Quantum bond vibrations in a C₁₈H₁₂ skeleton with two five-membered rings, one six-membered ring and one eight-membered ring

In a Su–Schrieffer–Heeger model without Coulomb terms, 18 π electrons in all, each of spin ½, move on 18 carbon atoms, bonded along 1–2–3–4–5–6–7–8–9–10–11–12–13–14–15–1, 5–13, 6–10, 8–18–17–16–9. The one-electron matrix h has −t on each of the 21 bonds, and each t is the coordinate of its own untruncated oscillator, with the potential (t − 1)²/κ and the quantum ω. In units of an unstrained bond's hopping, κ = 0.4 and ω = 0.1. Enclose the ground energy E, counted from the free oscillators' zero-point energy.

Bounds are rounded outwards (lower ones down, upper ones up), and both terms of a bond's energy are rounded so as to lower it. The tables' gaps come from the printed numbers.

At t = 1, det(x + h) = x¹⁸ − 21x¹⁶ + 180x¹⁴ − 4x¹³ − 818x¹² + 52x¹¹ + 2135x¹⁰ − 256x⁹ − 3216x⁸ + 600x⁷ + 2621x⁶ − 674x⁵ − 945x⁴ + 298x³ + 62x² − 10x − 1. The occupied Hückel levels are −2.533, −2.137, −1.734, −1.556, −1.346, −1.225, −0.838, −0.546, −0.184, which before rounding give −24.200. A Lewis structure that doubles 1–15, 2–3, 4–5, 6–7, 8–18, 9–10, 11–12, 13–14, 16–17, at t = 1.4, gives E ≤ −9·2.4 = −21.6.

At any geometry the electrons' energy is at least −tr|X|, with X = h − μ, and tr|X| ≤ tr(A + XA⁻¹X)/2 for every matrix A > 0. That is quadratic in the t's, so H lies above a set of softened harmonic oscillators. For μ = 0 and a diagonal A, each atom adds −A/2. A bond gains −ct², with c the mean of 1/A on its two atoms, and its ground energy is −c/(1 − κc) + (ω/2)(√(1 − κc) − 1).
A = 1.9, as in McClelland's bound, gives E ≥ −18·0.95 − 21(0.6667 + 0.0056) = −31.2183. Better, take A = 1.8 on the twelve atoms with two bonds and 2.2 on the six atoms with three bonds:
eight bonds of type 2–2: c = 5/9, 1 − κc = 7/9, energy −0.7143 − 0.006
eight bonds of type 2–3: c = 50/99, 1 − κc = 79/99, energy −0.633 − 0.0054
five bonds of type 3–3: c = 5/11, 1 − κc = 9/11, energy −0.5556 − 0.0048
So E ≥ −(12·1.8 + 6·2.2)/2 − 8·0.7203 − 8·0.6384 − 5·0.5604 = −31.0716.

From above, relaxing the bonds to t = 1 + κp, with p the bond order, moves the levels to −3.08, −2.62, −2.16, −1.94, −1.65, −1.53, −1.04, −0.70, −0.30, at an elastic cost of 2.937. From the unrounded levels, that determinant gives E ≤ −27.092, and mixing in states with one phonon and one electron–hole pair gives E ≤ −27.145 (40 ms). The unrounded levels' HOMO–LUMO gap goes from 0.264 to 0.429. The tables give upper minus lower bound relative to the upper bound's gain over Hückel, here 2.945. The choice A = |X|, with μ at the Fermi level, makes the inequality exact at one geometry. At the relaxed one its diagonal is 1.57, 1.58, 1.59, 1.54, 1.85, 1.90, 1.45, 1.91, 1.85, 1.87, 1.61, 1.60, 1.90, 1.53, 1.60, 1.53, 1.63, 1.52. The first two rows are worked above, and each later bound is a separate certificate with a full matrix A.
A | E ≥ | gap
a number | −31.2183 | 138%
by number of bonds | −31.0716 | 133%
|X| with every t ≈ 1.23 | no bound: the oscillators are unstable | undefined
|X| at the relaxed geometry | −27.381 | 8.0%
optimized (30 ms) | −27.360 | 7.3%

At the relaxed geometry the comparison potential touches the true one and is convex, so for classical nuclei that geometry is the global minimum (to 10⁻⁶ in energy). The optimized A leaves frequencies of 0.55 to 0.90 times ω. Against the determinant it loses 0.268, 6.0% of that in the potential's minimum and 94.0% in zero-point energy, while the phonon admixture gains 0.053. Uncertified:
bonds | Hückel p | relaxed t | mean t in the lower bound
1–2 | 0.70 | 1.31 | 1.29
1–15 | 0.53 | 1.18 | 1.20
2–3 | 0.55 | 1.18 | 1.20
3–4 | 0.71 | 1.31 | 1.30
4–5 | 0.51 | 1.17 | 1.19
5–6 | 0.56 | 1.24 | 1.23
5–13 | 0.46 | 1.20 | 1.19
6–7 | 0.56 | 1.20 | 1.21
6–10 | 0.45 | 1.19 | 1.19
7–8 | 0.59 | 1.26 | 1.25
8–9 | 0.48 | 1.18 | 1.19
8–18 | 0.51 | 1.18 | 1.19
9–10 | 0.43 | 1.15 | 1.16
9–16 | 0.63 | 1.28 | 1.26
10–11 | 0.66 | 1.28 | 1.26
11–12 | 0.61 | 1.24 | 1.25
12–13 | 0.65 | 1.27 | 1.26
13–14 | 0.46 | 1.16 | 1.17
14–15 | 0.73 | 1.32 | 1.31
16–17 | 0.60 | 1.21 | 1.23
17–18 | 0.70 | 1.30 | 1.29

one change | range of relaxed t | E ≥, relaxed A | E ≥, optimized A | E ≤ | gap
ω = 0.03 | as above | −27.179 | −27.177 | −27.109 | 2.3%
ω = 0.3 | as above | −27.956 | −27.823 | −27.229 | 20%
ω = 0.5 | as above | −28.531 | −28.235 | −27.298 | 30%
ω = 1 | as above | −29.968 | −29.152 | −27.431 | 53%
κ = 0.1 | 1.04 to 1.08 | −25.000 | −24.997 | −24.932 | 8.9%
κ = 0.2 | 1.08 to 1.15 | −25.796 | −25.787 | −25.666 | 8.3%
κ = 0.3 | 1.12 to 1.24 | −26.590 | −26.575 | −26.403 | 7.8%
κ = 1.2 | 1.34 to 2.08 | unstable | −33.699 | −33.279 | 4.6%
κ = 1.5 | 1.40 to 2.38 | unstable | −36.127 | −35.665 | 4.0%